Four protons in the 0j15/2 shell with a 1/r repulsion: bounds on the lowest I = 18 level

Four protons occupy one j = 15/2 orbit, a finite basis of 16 states. In MeV,
H = 2 n₀ + 1.77 n₂ + 1.61 n₄ + 1.5 n₆ + 1.43 n₈ + 1.39 n₁₀ + 1.39 n₁₂ + 1.46 n₁₄,
where n_J counts the pairs of angular momentum J = 0, 2, …, 14. The pair energies are the matrix elements of 1/r between oscillator orbitals, scaled and rounded. Bound E, the lowest of the three levels with total spin I = 18.

Bounds are rounded outwards (lower ones down, upper ones up), and the certificate's collected terms down. Gaps and percentages come from the printed numbers.

⟨H⟩ depends only on the mean n_J ≥ 0, so minimizing it under any conditions that every state obeys bounds E from below. There are 4·3/2 = 6 pairs, so E ≥ 6·1.39 = 8.34. Written as a sum over pairs, I² fixes X = 6 n₂ + 20 n₄ + 42 n₆ + 72 n₈ + 110 n₁₀ + 156 n₁₂ + 210 n₁₄ at I(I + 1) + 4·2·j(j + 1) = 342 + 510 = 852. These sum rules still give 8.340, at n₁₀ = 42/23 and n₁₂ = 96/23.

The square of the rank-k multipole operator (k = 2, …, 15) can't be negative. Recoupled into pairs, it is G_k = 4 + 2 Σ R_k(J) n_J ≥ 0, with R_k(J) = −16{15/2 15/2 J; 15/2 15/2 k} (a 6j symbol). With v particles unpaired (the seniority), the quasi-spin Casimir gives n₀ = (4 − v)(14 − v)/32. Only v = 4 occurs here, so n₀ = 0.

Of these 15 inequalities the minimum violates one. Each step imposes the violated one that raises the bound most. Bounds come from the unrounded minima.
1. G₂ = 4 + (3570 n₀ + 3074 n₂ + 2010 n₄ + 602 n₆ − 798 n₈ − 1710 n₁₀ − 1526 n₁₂ + 490 n₁₄)/1785 is −1.32 there. Imposing G₂ ≥ 0 gives E ≥ 8.429, at n₈ = 4/3, n₁₂ = 112/27 and n₁₄ = 14/27.
2. G₈ = 4 + (965770 n₀ − 215878 n₂ − 150190 n₄ + 305762 n₆ − 313158 n₈ + 293930 n₁₀ − 359086 n₁₂ − 72670 n₁₄)/482885 is −0.0274 there. Imposing G₈ ≥ 0 gives E ≥ 8.429, at n₈ ≈ 1.326, n₁₀ ≈ 0.01884, n₁₂ ≈ 4.132 and n₁₄ ≈ 0.5229.
Now all 15 hold. For a certificate, subtract the conditions with rounded multipliers, collect terms, and give all 6 pairs the lowest coefficient:
H ≥ H − 0.0686 G₂ − 0.000376 G₈ + 0.000143 (X − 852)
≥ −0.3978 + 1.8620 n₀ + 1.6528 n₂ + 1.5357 n₄ + 1.4826 n₆ + 1.4712 n₈ + 1.4712 n₁₀ + 1.4712 n₁₂ + 1.4712 n₁₄
≥ −0.3978 + 6·1.4712 ≥ 8.429.
Leaving out one group at a time, the linear program falls to 8.340 without the even-rank G_k, and can spare seniority or the odd-rank G_k.

Trial states in this sector bound E from above. One of greatest G₂, with n_J ≈ 0, 0, 0.86, 0.08, 0.64, 0.79, 1.18, 2.45, gives E ≤ 8.736. The best I = 18 vector in 9 determinants (9 ms), with n_J ≈ 0, 0, 0.02, 0.22, 0.83, 1.30, 2.28, 1.35, gives E ≤ 8.497. The best vector's excess of 0.068 MeV over 8.429 comes from the certificate's terms (multiplier times value in the unrounded state), led by 0.0686·0.899 for G₂ (91%), 0.0114·0.216 for n₆ (4%) and 0.0645·0.0220 for n₄ (2%). The other 3% is rounding and smaller terms.

For O of the form a†a†a† (T1) or a†a†a (T2), the three-body terms of O†O + OO† ≥ 0 cancel, which leaves 40 matrix conditions on the n_J, of size ≤ 8. Step 2 violates ten, above all T2 at rank 3/2. That one implies 156 n₀ + 23 n₂ + 14 n₄ + 156 n₆ + n₈ + 96 n₁₀ − 43 n₁₂ + 23 n₁₄ ≥ 0, where step 2 has −163, and this cut alone gives 8.430. With all 40, a minimum (uncertified) has n_J ≈ 0, 0.00, 0.00, 0.15, 0.69, 1.43, 2.68, 1.05.
conditions | E ≥ | gap | time
sum rules | 8.340 | 26% | <1 ms
linear program | 8.429 | 11% | 2 ms
+ T1 | 8.429 | 11% | 30 ms
+ T2 | 8.457 | 6.6% | 70 ms
Gaps to the upper bound are shares of the 0.61 MeV spread of the pair energies. So 8.457 ≤ E ≤ 8.497 MeV, with the lower bound from the T2 row, whose own certificate isn't printed.

Adding ⟨H⟩ ≤ 8.5 and extremizing each n_J encloses its mean in the true lowest state.
J | linear program | + T1, T2
0 | 0.00 to 0.00 | 0.00 to 0.00
2 | 0.00 to 0.39 | 0.00 to 0.24
4 | 0.00 to 0.68 | 0.00 to 0.48
6 | 0.00 to 1.05 | 0.00 to 0.83
8 | 0.00 to 1.81 | 0.00 to 1.52
10 | 0.00 to 4.08 | 0.31 to 3.01
12 | 0.00 to 5.38 | 0.55 to 3.72
14 | 0.00 to 2.07 | 0.67 to 1.91